Rotating before bounding: six Pauli strings on four qubits

Each site has a spin ½ with Pauli matrices X, Y, Z, and a string is a product of these. Enclose the lowest eigenvalue E₀ of
  (a) H = −2Z₃ + Y₄ − 3X₁Z₄ − 3Z₃Z₄ − 2X₁X₂Z₃ + 3Z₂Y₃X₄
  (b) H = 2Z₃ + 3Y₄ − X₁Z₄ − 4Z₃Z₄ − X₁X₂Z₃ + 2Z₂Y₃X₄

Bounds, including intermediate ones, are rounded outwards (lower ones down, upper ones up). Percentages come from the rounded numbers as printed.

(a) A sum Σ aP of mutually anticommuting strings squares to Σ a², so it is at least −√(Σ a²). Splitting the terms into such groups,
  3Z₂Y₃X₄ − 3X₁Z₄ + Y₄ ≥ −√(9 + 9 + 1) = −√19
  −2Z₃ − 2X₁X₂Z₃ − 3Z₃Z₄ ≥ −7 (term by term)
and E₀ ≥ −7 − √19 ≥ −11.3589.

A unitary U = exp(iθG/2) keeps the spectrum but changes this bound, so G and θ can be chosen to improve it. A string P that anticommutes with G becomes U†PU = cP + i·sPG, where c = cos θ and s = sin θ. G = X₁Z₂Y₃Y₄ with c = 0.6, s = 0.8 sends
  −2Z₃ → −1.2Z₃ − 1.6X₁Z₂X₃Y₄, −3X₁Z₄ → −1.8X₁Z₄ − 2.4Z₂Y₃X₄, 3Z₂Y₃X₄ → 1.8Z₂Y₃X₄ − 2.4X₁Z₄
and gives H′ = −1.2Z₃ − 1.6X₁Z₂X₃Y₄ + Y₄ − 4.2X₁Z₄ − 0.6Z₂Y₃X₄ − 3Z₃Z₄ − 2X₁X₂Z₃.

Grouping again,
  −1.2Z₃ − 0.6Z₂Y₃X₄ ≥ −1.342
  −2X₁X₂Z₃ ≥ −2
  −4.2X₁Z₄ − 1.6X₁Z₂X₃Y₄ ≥ −4.495
  −3Z₃Z₄ + Y₄ ≥ −3.163
so E₀ ≥ −11.

For an upper bound, use the original H and take these blocks side by side (unnormalized, with Z = 1 on ↑):
  |↑⟩ + |↓⟩ on site 1, with ⟨X₁⟩ = 1
  7|↑↑↑⟩ − i|↑↑↓⟩ − 2i|↑↓↓⟩ + 7|↓↑↑⟩ − i|↓↑↓⟩ + 2i|↓↓↓⟩ on sites 2, 3 and 4, with ⟨Z₃⟩ = 23/27, ⟨Y₄⟩ = −7/27, ⟨Z₄⟩ = 22/27, ⟨X₂Z₃⟩ = 1, ⟨Z₃Z₄⟩ = 26/27, ⟨Z₂Y₃X₄⟩ = −14/27
A term's mean is the product of its parts' means in the blocks. This gives ⟨H⟩ = −2·(23/27) − 7/27 − 3·(22/27) − 3·(26/27) − 2 + 3·(−14/27) = −293/27 ≤ −10.8518.

Hence −11 ≤ E₀ ≤ −10.8518, a gap of 1.4% of the trial energy's depth below the spectrum's mean (at 0). Numerically (uncertified) E₀ ≈ −10.9031, so the lower bound has 65% of the slack.

(b) Grouping the terms,
  2Z₃ + 2Z₂Y₃X₄ ≥ −√(4 + 4) = −2√2
  −4Z₃Z₄ + 3Y₄ ≥ −√(16 + 9) = −5
  −X₁X₂Z₃ − X₁Z₄ ≥ −2 (term by term)
and E₀ ≥ −7 − 2√2 ≥ −9.8285.

G = Z₃X₄ with c = 0.6, s = 0.8 sends
  3Y₄ → 1.8Y₄ + 2.4Z₃Z₄, −X₁Z₄ → −0.6X₁Z₄ + 0.8X₁Z₃Y₄, −4Z₃Z₄ → −2.4Z₃Z₄ + 3.2Y₄, 2Z₂Y₃X₄ → 1.2Z₂Y₃X₄ − 1.6Z₂X₃
and gives H′ = 2Z₃ + 5Y₄ − 0.6X₁Z₄ + 0.8X₁Z₃Y₄ − X₁X₂Z₃ + 1.2Z₂Y₃X₄ − 1.6Z₂X₃.

Grouping again,
  −1.6Z₂X₃ + 2Z₃ ≥ −2.562
  −X₁X₂Z₃ ≥ −1
  1.2Z₂Y₃X₄ − 0.6X₁Z₄ + 5Y₄ ≥ −5.177
  0.8X₁Z₃Y₄ ≥ −0.8
so E₀ ≥ −9.539.

For an upper bound, use the original H and take these blocks side by side:
  |↑⟩ − |↓⟩ on site 1, with ⟨X₁⟩ = −1
  i|↑↑↑⟩ + i|↑↓↑⟩ + 4|↑↓↓⟩ − i|↓↑↑⟩ + i|↓↓↑⟩ + 4|↓↓↓⟩ on sites 2, 3 and 4, with ⟨Z₃⟩ = −8/9, ⟨Y₄⟩ = ⟨Z₂Y₃X₄⟩ = −4/9, ⟨Z₄⟩ = −7/9, ⟨X₂Z₃⟩ = −1, ⟨Z₃Z₄⟩ = 8/9
This gives ⟨H⟩ = 2·(−8/9) + 3·(−4/9) − (−1)·(−7/9) − 4·(8/9) − (−1)·(−1) + 2·(−4/9) = −28/3 ≤ −9.3333.

Hence −9.539 ≤ E₀ ≤ −9.3333, a gap of 2.2% of the trial energy's depth below the spectrum's mean (at 0). Numerically E₀ ≈ −9.3449, so the lower bound has 94% of the slack.